Bounds on the lowest ²Σ⁺ and ⁴Π levels of LiHe₂⁴⁺ (line, R = 0.6 bohr)

Three electrons move in the continuum around fixed nuclei: Li, He(1) and He(2) lie on a line in that order, with spacing R, where R = 0.6. In atomic units Ĥ = h₁ + h₂ + h₃ + 1/r₁₂ + 1/r₁₃ + 1/r₂₃, with h = −∇²/2 − 3/r_Li − 2/r_He(1) − 2/r_He(2). Energies omit the nuclear repulsion, 4/0.6 + 6/0.6 + 6/1.2 ≈ 21.667. The point group is C∞v, of whose rotations about the z axis only multiples of 45° are used to sort the states. In each of the sectors ²Σ⁺ (totally symmetric) and ⁴Π (transforming like x), the levels are E₀ ≤ E₁ ≤ …, with each multiplet counted once. Enclose E₀.

Bounds are rounded outwards (lower ones and ρ down, upper ones up). Percentage gaps come from the printed numbers.

The simplest bound unites the centres. With the hydrogen-like g_A = −∇²/2 − 7/r_A, h = (3/7)g_Li + (2/7)g_He(1) + (2/7)g_He(2), so dropping the repulsion and filling each g's shells gives at least −55.125 for doublets (1s² 2s) and −36.75 for quartets (1s 2s 2p). The states of h below −1.17 are counted by the eigenvalues above 1 of its Birman–Schwinger kernel. Expanding that in 1950 Sturmians, with a bound on the rest, shows that eigenvalue number 31 is at most 0.969, so there are only 30: 10×σ + 6×π + 3×δ + φ. Gaussian orbitals |i⟩ approximate those, and 3×σ + 2×π more allow for correlation. Bounds on their residuals prove h ≥ Σ eᵢ|i⟩⟨i| − 1.17(1 − P), where P projects on all 37. These are the main ones used below, with their radius about the centre of charge, their mean inverse distance from each kind of centre (which shows where they sit) and their e:

orbital | √⟨r²⟩ | ⟨1/r_Li⟩ | ⟨1/r_He(1)⟩ | ⟨1/r_He(2)⟩ | e
1σ | 0.579 | 2.55 | 2.41 | 1.28 | −10.245
2σ | 0.799 | 1.84 | 1.70 | 2.02 | −7.155
1π | 1.06 | 1.10 | 1.20 | 0.96 | −4.552
3σ | 1.31 | 1.05 | 1.38 | 1.10 | −4.042
4σ | 1.4 | 1.07 | 0.91 | 1.01 | −3.322
2π | 1.6 | 0.78 | 0.77 | 0.80 | −2.777
1δ | 1.8 | 0.64 | 0.67 | 0.61 | −2.447
3π | 2.3 | 0.57 | 0.61 | 0.53 | −2.243
4π | 2.6 | 0.46 | 0.46 | 0.47 | −1.577
1φ | 2.9 | 0.40 | 0.41 | 0.40 | −1.469

Without repulsion a configuration has its bare energy, the sum of its e. Bazley's projection restores part of the repulsion: by Cauchy–Schwarz, 1/r₁₂ is at least the operator that is (Q r₁₂ Q)⁻¹ on a set Q of orbital pairs and 0 elsewhere. One use of it is to split Ĥ into pairs, as half the sum of hᵢ + hⱼ + 2/rᵢⱼ. Each term is then above −15.396 (³Σ⁺) as a triplet and −17.321 (¹Σ⁺) as a singlet. That gives (3/4)(−15.396 − 17.321) ≥ −24.538 for doublets, which have on average 3/2 pairs of each kind, and (3/2)(−15.396) ≥ −23.094 for quartets, whose three pairs are all triplets. With the three projected repulsions kept together, a state with an electron outside P is only known to lie above the other two electrons' bound plus that electron's −1.17. That is a ceiling on the bounds, at −18.839 − 1.17 = −20.009 for doublets and −16.378 − 1.17 = −17.548 for quartets. With all pairs in Q, the sectors with the lowest bounds are:

sector | lowest configuration | bare | configurations | E₀ ≥
²Σ⁺ | (1σ)² 2σ | −10.245 − 10.245 − 7.155 = −27.645 | 1933 | −23.717
²Π | (1σ)² 1π | −10.245 − 10.245 − 4.552 = −25.042 | 2816 | −21.518
²Δ | (1σ)² 1δ | −10.245 − 10.245 − 2.447 = −22.937 | 2081 | −20.160
²Φ | (1σ)² 1φ | −10.245 − 10.245 − 1.469 = −21.959 | 1402 | ceiling
⁴Π | 1σ 2σ 1π | −10.245 − 7.155 − 4.552 = −21.952 | 1313 | −19.162
⁴Σ⁺ | 1σ 2σ 3σ | −10.245 − 7.155 − 4.042 = −21.442 | 797 | −18.858
⁴Δ | 1σ 2σ 1δ | −10.245 − 7.155 − 2.447 = −19.847 | 955 | −17.719
⁴Σ⁻ | 1σ (1π)² | −10.245 − 4.552 − 4.552 = −19.349 | 667 | ceiling
⁴Φ | 1σ 2σ 1φ | −10.245 − 7.155 − 1.469 = −18.869 | 634 | ceiling

The next bare energies in ²Σ⁺ are 1σ (2σ)² at −24.555, (1σ)² 3σ at −24.532 and (1σ)² 4σ at −23.812. The next bare energies in ⁴Π are 1σ 2σ 2π at −20.177, 1σ 2σ 3π at −19.643 and 1σ 2σ 4π at −18.977. With Q limited to pairs of the lowest orbitals (34 s in all), the ceiling and the first two levels' bounds are:

orbitals | ²Σ⁺ ceiling | E₀ ≥ | E₁ ≥ | ⁴Π ceiling | E₀ ≥ | E₁ ≥
2 | −20.200 | −24.118 | −23.073 | −17.648 | −21.031 | −19.256
4 | −20.187 | −24.105 | −23.060 | −17.648 | −19.384 | −19.256
5 | −20.148 | −24.023 | −22.301 | −17.611 | −19.343 | −19.219
7 | −20.135 | −23.965 | −21.468 | −17.598 | −19.323 | −19.206
13 | −20.130 | −23.953 | −21.458 | −17.596 | −19.272 | −18.004
18 | −20.119 | −23.931 | −21.426 | −17.590 | −19.264 | −17.963
30 | −20.111 | −23.913 | −21.406 | −17.585 | −19.246 | −17.937
33 | −20.096 | −23.866 | −21.385 | −17.580 | −19.223 | −17.918
37 | −20.009 | −23.717 | −21.235 | −17.548 | −19.162 | −17.884

For a normalized ψ of K symmetrized correlated Gaussians, λ = ⟨Ĥ⟩ is an upper bound and r = (Ĥ − λ)ψ is the residual. If λ < ρ ≤ E₁, then (Ĥ − E₀)(Ĥ − ρ) ≥ 0, which gives Temple's E₀ ≥ λ − ‖r‖²/(ρ − λ). Even with half its kinetic energy, h is certified to stay above −14.9. So with T the electrons' kinetic energy and any s > 0, Ĥ + c ≥ (T + s)/2 for c = 44.7 + s/2. Dividing the product by Ĥ + c discounts the residual's short wavelengths, and gives the weighted bound E₀ ≥ λ − μ(ρ + c)/(ρ − λ) for a certified μ ≥ 2⟨r|(T + s)⁻¹|r⟩. Both norms are rounded up far enough to cover the rounding of λ.

²Σ⁺ has ρ = −21.235, s = 10 and c = 49.7:

K | λ | ‖r‖² | μ | Temple's bound | weighted bound | seconds
4 | −22.900 | 56.9 | 0.897 | −57.1 | −38.236 | 0.4
8 | −23.240 | 40.6 | 0.403 | −43.5 | −28.962 | 0.8
16 | −23.400 | 32.3 | 0.210 | −38.4 | −26.162 | 1.7
32 | −23.483 | 20.9 | 0.0748 | −32.79 | −24.431 | 3.9
64 | −23.511 | 11.1 | 0.0203 | −28.39 | −23.765 | 13
128 | −23.5183 | 6.05 | 0.00545 | −26.17 | −23.5863 | 45
256 | −23.5202 | 3.06 | 0.00108 | −24.86 | −23.5337 | 170

In the last row ρ − λ = 2.2852, so the weighted bound subtracts 0.00108·28.465/2.2852 ≤ 0.0135.

⁴Π has ρ = −17.884, s = 10 and c = 49.7 (its Gaussians also reach ⁴Φ, which Bazley's bound puts above −17.548):

K | λ | ‖r‖² | μ | Temple's bound | weighted bound | seconds
2 | −18.301 | 42.6 | 0.914 | −120.5 | −88.037 | 0.2
4 | −18.681 | 39.0 | 0.588 | −67.7 | −42.154 | 0.3
8 | −18.930 | 28.2 | 0.256 | −45.9 | −26.717 | 0.8
16 | −19.035 | 20.4 | 0.119 | −36.8 | −22.325 | 2.6
32 | −19.083 | 12.2 | 0.0416 | −29.3 | −20.187 | 6.6
64 | −19.098 | 7.65 | 0.0125 | −25.40 | −19.426 | 23
128 | −19.1029 | 4.07 | 0.00342 | −22.45 | −19.1922 | 87

In the last row ρ − λ = 1.2189, so the weighted bound subtracts 0.00342·31.816/1.2189 ≤ 0.0893.

Here are the lower bounds together. In brackets is each one's gap to the best upper bound, relative to the ionization energy (the ion's ground energy, from a separate trial function, less this level's upper bound: −18.729 + 23.520 = 4.791 for ²Σ⁺) and the mean electron repulsion (2.684 for ⁴Π).

method | ²Σ⁺ | ⁴Π
united centres | −55.125 (660%) | −36.75 (657%)
bare | −27.645 (86%) | −21.952 (106%)
pairs | −24.538 (21%) | −23.094 (149%)
Bazley, 37 orbitals | −23.717 (4.1%) | −19.162 (2.2%)
Temple | −24.86 (28%) | −22.45 (125%)
weighted | −23.5337 (0.28%) | −19.1922 (3.3%)
E₀ ∈ | [−23.5337, −23.5202] | [−19.162, −19.1029]

⁴Π − ²Σ⁺ is in [4.3582, 4.4308], and the first row whose bound on ⁴Π proves that order is "bare". Adding at least 21.666 for the centres puts ²Σ⁺ above −1.868, at least 7.354 above separated ground-state Li⁺ + He⁺ + He²⁺ (at most −(3 − 5/16)² − 2 ≤ −9.222, by a screened 1s² trial function). Adding at least 21.666 for the centres puts ⁴Π above 2.504, at least 11.004 above separated ground-state Li²⁺ + He⁺ + He⁺ (−9/2 − 2 − 2 = −8.5). The lowest doublet is ²Σ⁺, as the same methods give ²Π ≥ −21.518, ²Δ ≥ −20.160 and at least −20.009 in every other sector. The lowest quartet is ⁴Π, as the same methods give ⁴Σ⁺ ≥ −18.858, ⁴Δ ≥ −17.719 and at least −17.548 in every other sector. The last trial functions have these means, which are not bounds (Σ runs over the electrons or their pairs, and equivalent centres are averaged):

state | kinetic energy | r₁₂ | Σ1/rᵢⱼ | Σ1/r_Li | Σ1/r_He(1) | Σ1/r_He(2)
²Σ⁺ | 13.296 | 1.00 | 3.874 | 6.467 | 6.054 | 4.591
⁴Π | 12.077 | 1.31 | 2.684 | 5.219 | 4.939 | 4.163